Ising network of seven spins with a uniform cavity mode

With Pauli matrices X, Y, Z, and no cut-off on the quanta, whose energy is the unit,
H = h + a†a + gV(a + a†), g = 0.2,
h = X₁ + X₂ + X₃ + X₄ + X₅ + X₆ + X₇ + 0.25(Z₁Z₂ + Z₂Z₃ + Z₂Z₇ + Z₃Z₄ + Z₃Z₇ + Z₄Z₅ + Z₄Z₆),
V = Z₁ + Z₂ + Z₃ + Z₄ + Z₅ + Z₆ + Z₇.
Enclose the lowest energy E.

Bounds are rounded outwards (lower ones down, upper ones up). Gaps come from the printed numbers.

h has the lowest level −7.1043. With |A|² = A†A, dropping |a + gV|² leaves h − 0.04V² ≥ −7.353, where
V² = 7 + 2(Z₁Z₂ + Z₁Z₃ + Z₁Z₄ + Z₁Z₅ + Z₁Z₆ + Z₁Z₇ + Z₂Z₃ + Z₂Z₄ + Z₂Z₅ + Z₂Z₆ + Z₂Z₇ + Z₃Z₄ + Z₃Z₅ + Z₃Z₆ + Z₃Z₇ + Z₄Z₅ + Z₄Z₆ + Z₄Z₇ + Z₅Z₆ + Z₅Z₇ + Z₆Z₇).
The bound ignores the commutators
C = [h, V] = −2i(Y₁ + Y₂ + Y₃ + Y₄ + Y₅ + Y₆ + Y₇),
D = [V, C] = −4(X₁ + X₂ + X₃ + X₄ + X₅ + X₆ + X₇),
C†C = 28 + 8(Y₁Y₂ + Y₁Y₃ + Y₁Y₄ + Y₁Y₅ + Y₁Y₆ + Y₁Y₇ + Y₂Y₃ + Y₂Y₄ + Y₂Y₅ + Y₂Y₆ + Y₂Y₇ + Y₃Y₄ + Y₃Y₅ + Y₃Y₆ + Y₃Y₇ + Y₄Y₅ + Y₄Y₆ + Y₄Y₇ + Y₅Y₆ + Y₅Y₇ + Y₆Y₇).

Eigenstates have ⟨[H, Va]⟩ = ⟨(C − V)a − gV²⟩ = 0. Adding cg times this and its adjoint turns the square into |a + g(1 − c)V − gcC|², and leaves h − g²[(1 + c²)V² − c(1 − c)D + c²C†C]. Its lowest level, a lower bound on E for any c, is at least −7.267 at c = 0.1, −7.243 at 0.15, −7.232 at 0.2, −7.234 at 0.25 and −7.250 at 0.3 (near the best of eleven values tried, 60 ms in all). For c = 0.2 the operator is
h − 0.0416V² + 0.0064D − 0.0016C†C = −0.336 + 0.9744(X₁ + X₂ + X₃ + X₄ + X₅ + X₆ + X₇) − 0.0128(Y₁Y₂ + Y₁Y₃ + Y₁Y₄ + Y₁Y₅ + Y₁Y₆ + Y₁Y₇ + Y₂Y₃ + Y₂Y₄ + Y₂Y₅ + Y₂Y₆ + Y₂Y₇ + Y₃Y₄ + Y₃Y₅ + Y₃Y₆ + Y₃Y₇ + Y₄Y₅ + Y₄Y₆ + Y₄Y₇ + Y₅Y₆ + Y₅Y₇ + Y₆Y₇) + 0.1668(Z₁Z₂ + Z₂Z₃ + Z₂Z₇ + Z₃Z₄ + Z₃Z₇ + Z₄Z₅ + Z₄Z₆) − 0.0832(Z₁Z₃ + Z₁Z₄ + Z₁Z₅ + Z₁Z₆ + Z₁Z₇ + Z₂Z₄ + Z₂Z₅ + Z₂Z₆ + Z₃Z₅ + Z₃Z₆ + Z₄Z₇ + Z₅Z₆ + Z₅Z₇ + Z₆Z₇).

The adiabatic bound works with the coordinate q = (a + a†)/2 instead. The zero-point energy of an oscillator of frequency κ gives a†a ≥ (1 − κ²)q² − (1 − κ)/2, and what is left can be minimized at each q. The lowest level of h + 0.4qV is concave in q, so it lies above its chords, and its slope is at most 2.8 in size. At q = 0, ±0.2, …, ±1.6 it is at least −7.105, −7.12, −7.164, −7.238, −7.341, −7.472, −7.63, −7.815, −8.025. With κ = 0.65 the worst piece is −7.105 − 0.075q + 0.5775q² − 0.175, at q ≈ 0.065, so E ≥ −7.283. A finer and wider grid gives −7.212 at κ = 0.8, and a coherent state at q = 0 gives E ≤ −7.104.

Ritz gives −7.1702 with 1 quantum, −7.1774 with 2 and −7.178453 with 4. From below, E ≥ x if every 128×128 pivot Fₙ = h + n − x − (n + 1)g²VFₙ₊₁⁻¹V is positive, where a completed square shows Fₙ ≥ n/2 for large n. With that and Ritz at 19 quanta, E is in [−7.1784644, −7.1784643] (0.3 s). Relative to the shift from h's level (≈ 0.0742) the gaps are 235% (square), 72% (commutator) and 45% (adiabatic).

uncertified means | h | V² | D | C†C
lowest level at c = 0 | −7.08 | 6.87 | 27.71 | 28.36
at c = 0.2 | −7.09 | 6.66 | 27.69 | 29.25
Ritz state, with ⟨a†a⟩ ≈ 0.032 | −7.04 | 6.24 | 27.45 | 33.69

As g varies, with the lower bounds on the left:
g | square | commutator (c) | adiabatic (κ) | E | coherent state
0.05 | −7.119 | −7.112 (0.2) | −7.112 (0.985) | [−7.109, −7.108] | −7.104
0.1 | −7.162 | −7.134 (0.2) | −7.130 (0.95) | [−7.122, −7.121] | −7.104
0.15 | −7.238 | −7.172 (0.2) | −7.165 (0.88) | [−7.144, −7.143] | −7.104
0.2 | −7.353 | −7.232 (0.2) | −7.212 (0.8) | [−7.179, −7.178] | −7.104
0.3 | −7.763 | −7.466 (0.25) | −7.396 (0.45) | [−7.316, −7.315] | −7.104
0.4 | −8.849 | −8.539 (0.15) | −8.623 (0.05) | [−8.241, −8.240] | −8.133